Exactly solvable pieces for the spin-3/2 Heisenberg model on a four-coordinated tetragonal net, J = (1, 1/4, 1)

Spins 3/2 sit on an infinite four-coordinated tetragonal net. Its 3D cell has eight sites (A1 to A8), and A7(−1,−1,−1) is A7 shifted by (−1,−1,−1) cells. Each cell's 16 bonds form three symmetry classes:
class 1, J₁ = 1: A1–A6, A1–A7(−1,−1,−1), A2–A3, A2–A8(0,−1,−1), A3–A5(1,0,1), A4–A6(−1,0,−1), A4–A7(−1,0,0), A5–A8 (making chains)
class 2, J₂ = 1/4: A1–A2, A3–A6(0,1,0), A4–A5(−1,−1,0), A7–A8 (making dimers)
class 3, J₃ = 1: A1–A4, A2–A5, A3–A8(1,0,0), A6–A7 (making dimers)
H = Σ J Sᵢ·Sⱼ counts each bond once, with ħ = 1. Bound the ground-state energy per site, e.

Decimal bounds are rounded outwards (lower ones down, upper ones up). Gaps and percentages come from the printed numbers.

Let cₖ be the mean of ⟨S·S⟩ over class k. The classes have 1, 1/2 and 1/2 bonds per site, so e = c₁ + (1/8)c₂ + (1/2)c₃. An operator inequality on a small piece, averaged over its symmetry copies, constrains c₁, c₂ and c₃ in any state. Minimizing e under such constraints gives a lower bound. A piece's sites are numbered as listed, and a sum of spins shares its letter with its quantum number.

Single bonds allow −15/4 ≤ c₁, c₂, c₃ ≤ 9/4, so e ≥ −195/32, with the optimum c = (−15/4, −15/4, −15/4).

Stars.
(a) On the three-arm star {A1, A4, A6, A7(−1,−1,−1)}, K = S₂+S₃+S₄ and T = S₁+K give S₁·K = (1/2)T(T+1) − (1/2)K(K+1) − 15/8, with minimum −33/4 at (K, T) = (9/2, 3) (next −27/4 at (7/2, 2), then −21/4 at (5/2, 1)). Its bonds 1–3, 1–4 (class 1) and 1–2 (class 3) give 2c₁ + c₃ ≥ −33/4, which the last optimum's −45/4 violates.
(b) On the four-arm star {A1, A2, A4, A6, A7(−1,−1,−1)}, K = S₂+S₃+S₄+S₅ and T = S₁+K give S₁·K = (1/2)T(T+1) − (1/2)K(K+1) − 15/8, with minimum −21/2 at (K, T) = (6, 9/2) (next −9 at (5, 7/2), then −15/2 at (4, 5/2)). Its bonds 1–4, 1–5 (class 1), 1–2 (class 2) and 1–3 (class 3) give 2c₁ + c₂ + c₃ ≥ −21/2, which the last optimum's −15 violates.
By (a) and (b), e = (3/8)(2c₁ + c₃) + (1/8)(2c₁ + c₂ + c₃) ≥ −99/32 − 21/16 = −141/32, now at c = (−9/4, −9/4, −15/4).

Trial states give upper bounds.
Put A2, A4, A6 and A8 down and A1, A3, A5 and A7 up, reversing with each step along the third axis. Then 8 of 8, 4 of 4 and 4 of 4 bonds are antiparallel, so c = (−9/4, −9/4, −9/4) and e ≤ −117/32 = −3.65625.
On each antiparallel bond of class 1 or 3, with i up and j down, now apply exp(−2iθ SˣᵢSʸⱼ), and write s = sin θ, u = cos θ. These gates commute, and a partner of spin S shortens a site's mean spin by u^(2S). Summing 2S over a site's partners gives m = 9. With g = uᵐ⁻¹, a gated bond's ⟨S·S⟩ is multiplied by gᵢgⱼ + s(gᵢ + gⱼ), and any other's by u^(2S) for each partner that its ends don't share:
  c₁ = −(9/4)u¹⁶ − (9/2)su⁸
  c₂ = −(9/4)u¹⁸
  c₃ = −(9/4)u¹⁶ − (9/2)su⁸
At s = 0.11, c ≈ (−2.51268, −2.01651, −2.51268) and e ≤ −4.0210.

Each row keeps the pieces above it, except in the last column. Gaps run from the exact fractions above to the −4.0210 of the gated state, relative to its magnitude.
pieces added | inequalities kept for these pieces (the strongest for each left side) | e ≥ | gap | e ≥ from these and single bonds
single bonds | 6 | −6.0938 | 52% | −6.0938
stars | 8 | −4.4063 | 9.6% | −4.4063
Of the inequalities kept in all rows together, six aren't printed above, as no bound in the table needs them.

So −4.4063 ≤ e ≤ −4.0210. The gated state leaves slack 0.7120 in (a) and 0.9455 in (b). Multiplied by 3/8 and 1/8, that is 69% and 31% of the gap of 0.3853. With e ≤ −4.0210, the inequalities above force c₁ ≤ −1.736; −3.278 ≤ c₂ ≤ 0.832; c₃ ≤ 0.278.

Varying J₂ alone needs no new inequality. The bound is then a broken line:
J₂ | optimal c | e ≥
0 to 1 | (−9/4, −9/4, −15/4) | −33/8 − (9/8)J₂
1 to 2 | (−9/4, −15/4, −9/4) | −27/8 − (15/8)J₂